A moment hierarchy for spins 3/2 on a 2×8 grid

All 16 sites have spin s = 3/2. H = Σ J Sᵢ·Sⱼ over 22 bonds:
J = 1 on the path 1–2–…–8, the path 9–10–…–16, 1–9, 2–10, 3–11, 4–12, 5–13, 6–14, 7–15, 8–16
It has 4.3×10⁹ states and 4 site symmetries. Enclose its ground-state energy E₀.

Bounds are rounded outwards (lower ones down, upper ones up). Gaps and percentages come from the printed bounds.

Luttinger–Tisza. As a matrix, J + diag(μ) ⪰ 0 for μ = 2 on {1,8,9,16} and 3 on {2…7,10…15}. Then H + ½Σ μSᵢ² is a sum of squares, and E₀ ≥ −½Σ μ s(s+1) = −½(4×2×3.75 + 12×3×3.75) ≥ −82.500. With s² instead, unentangled states have ⟨H⟩ ≥ −49.500.

Or split H into solvable pieces and their symmetry images, and add up the minima. S(A) sums the spins on the sites A:
  0.5 S₂·S(1,3,10) ≥ −0.5×(3/2)×(9/2 + 1) = −4.125; likewise S₇·S(6,8,15), S₁₀·S(2,9,11) and S₁₅·S(7,14,16)
  0.5 S₃·S(2,4,11) ≥ −0.5×(3/2)×(9/2 + 1) = −4.125; likewise S₆·S(5,7,14), S₁₁·S(3,10,12) and S₁₄·S(6,13,15)
  0.5 S₄·S(3,5,12) ≥ −0.5×(3/2)×(9/2 + 1) = −4.125; likewise S₅·S(4,6,13), S₁₂·S(4,11,13) and S₁₃·S(5,12,14)
  0.5 S₁·S(2,9) ≥ −0.5×(3/2)×(3 + 1) = −3; likewise S₈·S(7,16), S₉·S(1,10) and S₁₆·S(8,15)
Pairs in several pieces get their full J: 2×0.5 = 1 on 1–2, 1–9, 2–3, 2–10, 3–4, 3–11, 4–5, 4–12 (and pairs equivalent by symmetry). So E₀ ≥ −4×4.125 − 4×4.125 − 4×4.125 − 4×3 = −61.5. Luttinger–Tisza's optimum would make 0.5 S₂·S(1,3,10) ≈ −5.6, below its minimum.

Matrix-product states of spin 0 keeping 10, 30 and 100 multiplets (2 s) certify E₀ ≤ −59.012, −59.020 and −59.020. From below, minimize ⟨H⟩ over moments that obey ⟨O†O⟩ ≥ 0 for O in a growing span of operators, and two commutator conditions that any ground state meets. Quadratics are Sᵢ·Sⱼ, Sᵢ×Sⱼ and the symmetric traceless tensors SᵢᵃSⱼᵇ (also with i = j). Gaps are relative to the best trial energy, −59.020:
  the identity and the 16 spins, which is Luttinger–Tisza with the best μ (36 moments, <0.1 s): E₀ ≥ −82.500, gap 40%
  + quadratics on the 22 bonds (333 moments, 0.1 s): E₀ ≥ −59.802, gap 1.3%
  + quadratics on 48 pairs within distance 2 (879 moments, 0.7 s): E₀ ≥ −59.427, gap 0.69%
  + quadratics on all 120 pairs (1920 moments, 6 s): E₀ ≥ −59.261, gap 0.41%
  + ⟨[H, Sᵢ·Sⱼ×Sₖ]⟩ = 0 (1920 moments, 6 s): E₀ ≥ −59.215, gap 0.33%
  + ⟨[O†, [H, O]]⟩ ≥ 0 (1920 moments, 18 s): E₀ ≥ −59.164, gap 0.24%
  + Sᵢ(Sⱼ·Sₖ) and Sᵢ·Sⱼ×Sₖ on connected sites (5238 moments, 71 s): E₀ ≥ −59.048, gap 0.047%
So −3.6905 ≤ E₀/16 ≤ −3.6887. Entanglement gains at least −49.5 + 59.02 = 9.52, and the enclosure's width, 0.028, is 0.29% of that.

The quadratics gain 23.239 in reaching −59.261. That bound falls to −60.961 (7% of the gain lost) without Sᵢ·Sⱼ, falls to −71.086 (51% of the gain lost) without Sᵢ×Sⱼ and barely changes without the tensors.

Uncertified mean ⟨Sᵢ·Sⱼ⟩ in the last relaxation (trial state in brackets), for 32 of the 120 pairs:
  distance 1: −2.76 (−2.76) on 4 pairs like 1–2, −3.04 (−3.04) on 2 pairs like 1–9, −2.56 (−2.56) on 4 pairs like 2–3, −2.66 (−2.66) on 2 pairs like 2–10, −2.59 (−2.59) on 4 pairs like 3–4, −2.71 (−2.70) on 2 pairs like 3–11, −2.59 (−2.59) on 2 pairs like 4–5
  distance 2: 1.94 (1.94) on 4 pairs like 1–3
  distance 3: −1.72 (−1.73) on 4 pairs like 1–4
  distance 4: 1.50 (1.51) on 4 pairs like 1–5
The pieces' gap of 4.2% arises as the trial state's unrounded correlations give 0.5 S₂·S(1,3,10) ≈ −3.99 against −4.125, 0.5 S₃·S(2,4,11) ≈ −3.93 against −4.125, 0.5 S₄·S(3,5,12) ≈ −3.94 against −4.125 and 0.5 S₁·S(2,9) ≈ −2.90 against −3.

With ⟨H⟩ at most the trial energy, quadratics and commutators certify that in any ground state ⟨Sᵢ·Sⱼ⟩, averaged over the 4 pairs like 2–3, is in [−2.64, −2.47], below the unentangled limit −2.25. Likewise S(S+1) ≤ 1, so the total spin is 0. As no loop is frustrated, Lieb–Mattis agrees.